The order of the low levels of Li₂He₂⁸⁺ (line, R = 1 bohr)

Two electrons move in the continuum around fixed nuclei: Li(1), He(1), Li(2) and He(2) lie on a line in that order, with spacing R, where R = 1. In atomic units Ĥ = h₁ + h₂ + 1/r₁₂, with h = −∇²/2 − 3/r_Li(1) − 2/r_He(1) − 3/r_Li(2) − 2/r_He(2). Energies omit the nuclear repulsion, 3·6/1 + 4/2 + 9/2 + 6/3 = 26.5. The point group is C∞v, of whose rotations about the z axis only multiples of 45° are used to sort the states. Levels are numbered 1¹Σ⁺, 2¹Σ⁺, … in each sector. How much of their order can be proved?

Bounds are rounded outwards (lower ones down, upper ones up). Gaps come from the printed numbers.

The states of h below −3.34 are counted by the eigenvalues above 1 of its Birman–Schwinger kernel. Expanding that in 1540 Sturmians, with a bound on the rest, shows that eigenvalue number 16 is at most 0.957, so there are only 15: 7×σ + 3×π + δ. Gaussian orbitals |i⟩ approximate those, and 3×π + 5×σ + δ more allow for correlation. Bounds on their residuals prove h ≥ Σ eᵢ|i⟩⟨i| − 3.34(1 − P), where P projects on all 28. These are the main ones used below, with their radius about the centre of charge, their mean inverse distance from each kind of centre (which shows where they sit) and their e:

orbital | √⟨r²⟩ | ⟨1/r_Li(1)⟩ | ⟨1/r_He(1)⟩ | ⟨1/r_Li(2)⟩ | ⟨1/r_He(2)⟩ | e
1σ | 0.793 | 0.62 | 1.27 | 2.71 | 0.92 | −10.168
2σ | 1.25 | 2.33 | 1.38 | 0.90 | 0.48 | −9.032
3σ | 1.21 | 1.46 | 1.64 | 1.02 | 0.89 | −7.313
4σ | 1.56 | 0.62 | 0.88 | 1.30 | 1.88 | −6.061

Without repulsion a configuration has its bare energy, the sum of its e. A state with an electron outside P is only known to lie above −10.168 − 3.34 = −13.508, a ceiling on every bound from these orbitals. Bazley's projection restores part of the repulsion: by Cauchy–Schwarz, 1/r₁₂ is at least the operator that is (Q r₁₂ Q)⁻¹ on a set Q of configurations and 0 elsewhere, so that replacement lowers every level. Here Q holds all 784 products, and the true Ĥ in the same space gives upper bounds (13 s). Each gap is relative to the level's distance below the one-electron ion at −10.164.

level | leading configuration (uncertified) | its bare energy | lower | upper | gap
1¹Σ⁺ | (1σ)² 76% | −10.168 − 10.168 = −20.336 | −19.025 | −18.955 | 0.80%
1³Σ⁺ | 1σ 2σ 99% | −10.168 − 9.032 = −19.200 | −18.579 | −18.565 | 0.17%
2¹Σ⁺ | 1σ 2σ 72% | −10.168 − 9.032 = −19.200 | −18.227 | −18.132 | 1.2%
3¹Σ⁺ | (2σ)² 87% | −9.032 − 9.032 = −18.064 | −16.825 | −16.735 | 1.4%
2³Σ⁺ | 1σ 3σ 98% | −10.168 − 7.313 = −17.481 | −16.686 | −16.660 | 0.40%
4¹Σ⁺ | 1σ 3σ 90% | −10.168 − 7.313 = −17.481 | −16.410 | −16.311 | 1.6%
3³Σ⁺ | 2σ 3σ 89% | −9.032 − 7.313 = −16.345 | −15.635 | −15.614 | 0.39%
4³Σ⁺ | 1σ 4σ 91% | −10.168 − 6.061 = −16.229 | −15.412 | −15.376 | 0.69%
5¹Σ⁺ | 1σ 4σ 46% | −10.168 − 6.061 = −16.229 | −15.411 | −15.330 | 1.6%

The same calculation puts every other level at −15.055 or above, so exactly 5·1 + 4·3 = 17 states lie lower, counting each level's spin and spatial degeneracy. The proved order is 1¹Σ⁺ < 1³Σ⁺ < 2¹Σ⁺ < 3¹Σ⁺ < 2³Σ⁺ < 4¹Σ⁺ < 3³Σ⁺ < {4³Σ⁺, 5¹Σ⁺}, with overlapping enclosures in braces.

Separate Temple–Lehmann bounds with correlated Gaussians narrow 1¹Σ⁺ to [−18.96257, −18.96070], 1³Σ⁺ to [−18.566781, −18.566414], 2¹Σ⁺ to [−18.1440, −18.1402], 3¹Σ⁺ to [−16.754, −16.742] and 4¹Σ⁺ to [−16.341, −16.322].

Where one configuration makes up at least half of both a triplet and a singlet of the same symmetry, the best of these enclosures test Hund's rule. The means are those of the pure configuration in each spin:

configuration | levels | ⟨r₁₂⟩ | ⟨1/r₁₂⟩ | singlet − triplet | lower level
1σ 2σ | 1³Σ⁺, 2¹Σ⁺ | 1.75, 1.43 | 0.646, 1.03 | [0.422414, 0.426581] | triplet
1σ 3σ | 2³Σ⁺, 4¹Σ⁺ | 1.43, 1.27 | 0.828, 1.17 | [0.319, 0.364] | triplet